Bounds on the strength of the ¹A₁ → ¹B₁ line of SiCl⁺

SiCl⁺ has a bond of 1.97 Å, with z pointing from Si to Cl. Ĥ is the Coulomb Hamiltonian of 10 electrons (20 more are frozen) in 8 orbitals: 7σ² 8σ² 3π⁴ 9σ² of Hartree–Fock (RHF) in cc-pVTZ, and the 3 virtual combinations closest to the STO-3G space. Its rounded integrals define a finite-basis problem, not the continuum one. Energies are in mEh, with totals counted from E(RHF) = −748.195 Eh. The Fock levels are 7σ −1374 (88% on Cl), 8σ −904 (54% on Cl), 3π −739 (92% on Cl), 9σ −691 (71% on Si), 4π −153 (92% on Si) and 10σ 86 (71% on Si). Percentages are uncertified weights of orbitals on atoms and, below, of vectors in excitations i → a of the RHF determinant (only the largest are listed). The active orbitals are then relaxed to minimize the mean energy of the two states below (CASSCF), and keep their names.

ψ₀ is the lowest of 328 ¹A₁ states and ψ₁ the lowest of 288 ¹B₁ states (in C₂v), ω above it. In the full point group, either may be one component of a degenerate level. Bound T = |⟨ψ₁|Σx|ψ₀⟩|, with the sum over electrons, in bohr, and this component's oscillator strength f = ⅔ωT² (ω in Eh), given sharp floors under the next level of each symmetry. The trial pairs φ₀, φ₁ start from the determinant with RHF's occupations and its best combination of single excitations (rank 0/1), and are improved by configuration interaction up to the given excitation ranks. Bounds are rounded outwards. Widths are taken from the printed bounds; other table entries, intermediate steps and diagnostics use unrounded values.

As an exception, the bounds on f come from the printed ones on T and ω. The sines s₀ and s₁ and the margin e are rounded up, and the percentage after “at least” down.

ψ₁ is 92% 9σ → 4π. The second levels, rounded down and proved by untimed Cholesky factorizations, are β = 205 for ¹A₁ (88% 3π → 4π) and 342 for ¹B₁ (42% 3π 9σ → 4π²). Filling the highest eigenvalues of x in these orbitals, 1.33, 0.93, 0, 0 and 0, with 10 electrons gives ‖Σx‖ ≤ 4.6.

A trial state with mean energy E and spread σ is within an angle tan θ ≤ σ/(β − E) of its target; call the resulting sines s₀ and s₁. Let t = |⟨φ₁|Σx|φ₀⟩|, and let Δ_j = √(‖Σx φ_j‖² − t²) be the size of whatever else the operator makes of φ_j. Splitting each ψ along and across its φ, Cauchy–Schwarz puts T within e = s₁Δ₀ + s₀Δ₁ + s₀s₁‖Σx‖ of t cos θ₀ cos θ₁.

At rank 4/5, tan θ₀ ≤ 17.24/(205 + 48.52) and tan θ₁ ≤ 5.273/(342 − 149.90), so s₀ = 0.0679 and s₁ = 0.0275. There t = 0.6471, Δ₀ = 1.38 (92% 8σ → 4π) and Δ₁ = 1.32 (51% 9σ² → 4π² and 33% 8σ 9σ → 4π²). So e = 0.0275×1.38 + 0.0679×1.32 + 0.0679×0.0275×4.6 ≈ 0.14, and T lies between 0.9973×0.6471 − e and 0.6471 + e, in [0.50, 0.79]. Temple's corrections σ²/(β − E) are 1.17 and 0.145, which put ω in [198.2, 199.6] about E₁ − E₀ = 198.42.
trial pair | dimensions | ms | t | Δ₀ | Δ₁ | s₀ | s₁ | T | ω | f
rank 0/1 | 1/4 | 0.4 | 0.8057 | 1.48 | 1.44 | 0.787 | 0.899 | [0, 6.6] | [−338, 531] | ≤ 16
rank 2/3 | 44/115 | 1 | 0.6601 | 1.39 | 1.32 | 0.297 | 0.293 | [0, 1.9] | [179, 222] | [0, 0.54]
rank 3/4 | 127/220 | 3 | 0.6532 | 1.39 | 1.31 | 0.218 | 0.166 | [0, 1.4] | [192, 210] | [0, 0.28]
rank 4/5 | 251/277 | 8 | 0.6471 | 1.38 | 1.32 | 0.0679 | 0.0275 | [0.50, 0.79] | [198.2, 199.6] | [0.033, 0.084]
rank 5/6 | 309/288 | 9 | 0.6470 | 1.38 | 1.32 | 0.0161 | <10⁻⁷ | [0.625, 0.669] | [198.505, 198.572] | [0.0516, 0.0593]

At rank 4/5, 66% of e comes from the lower state's angle alone; the upper state is 192 below its β, and the lower one 254. At rank 5/6, where one trial state is all but exact, T's interval, of first order in the errors, is 6.8% of its middle wide, while ω's, of second order, is 0.034%. This space has no diffuse or outer correlating orbitals, so the real line can lie far from the model's. The starting pair gives f = 0.0895, at least 50% too high.

Varying Si–Cl, with new orbitals, rank 5/6 gives (omitting any geometry where the exact T or ω is too small, or ψ₁ is far from the starting φ₁):
Si–Cl | upper state | s₀ | s₁ | T | ω
1.70 Å | 94% 9σ → 4π | 0.0141 | <10⁻⁷ | [0.878, 0.919] | [226.510, 226.580]
1.97 Å | 92% 9σ → 4π | 0.0161 | <10⁻⁷ | [0.625, 0.669] | [198.505, 198.572]
2.30 Å | 90% 9σ → 4π | 0.0304 | <10⁻⁷ | [0.256, 0.334] | [155.02, 155.16]
2.70 Å | 83% 9σ → 4π | 0.0279 | <10⁻⁷ | [0.042, 0.114] | [90.891, 90.951]

So T falls at each step from 1.70 Å to 2.70 Å. The energy ω falls at each step from 1.70 Å to 2.70 Å.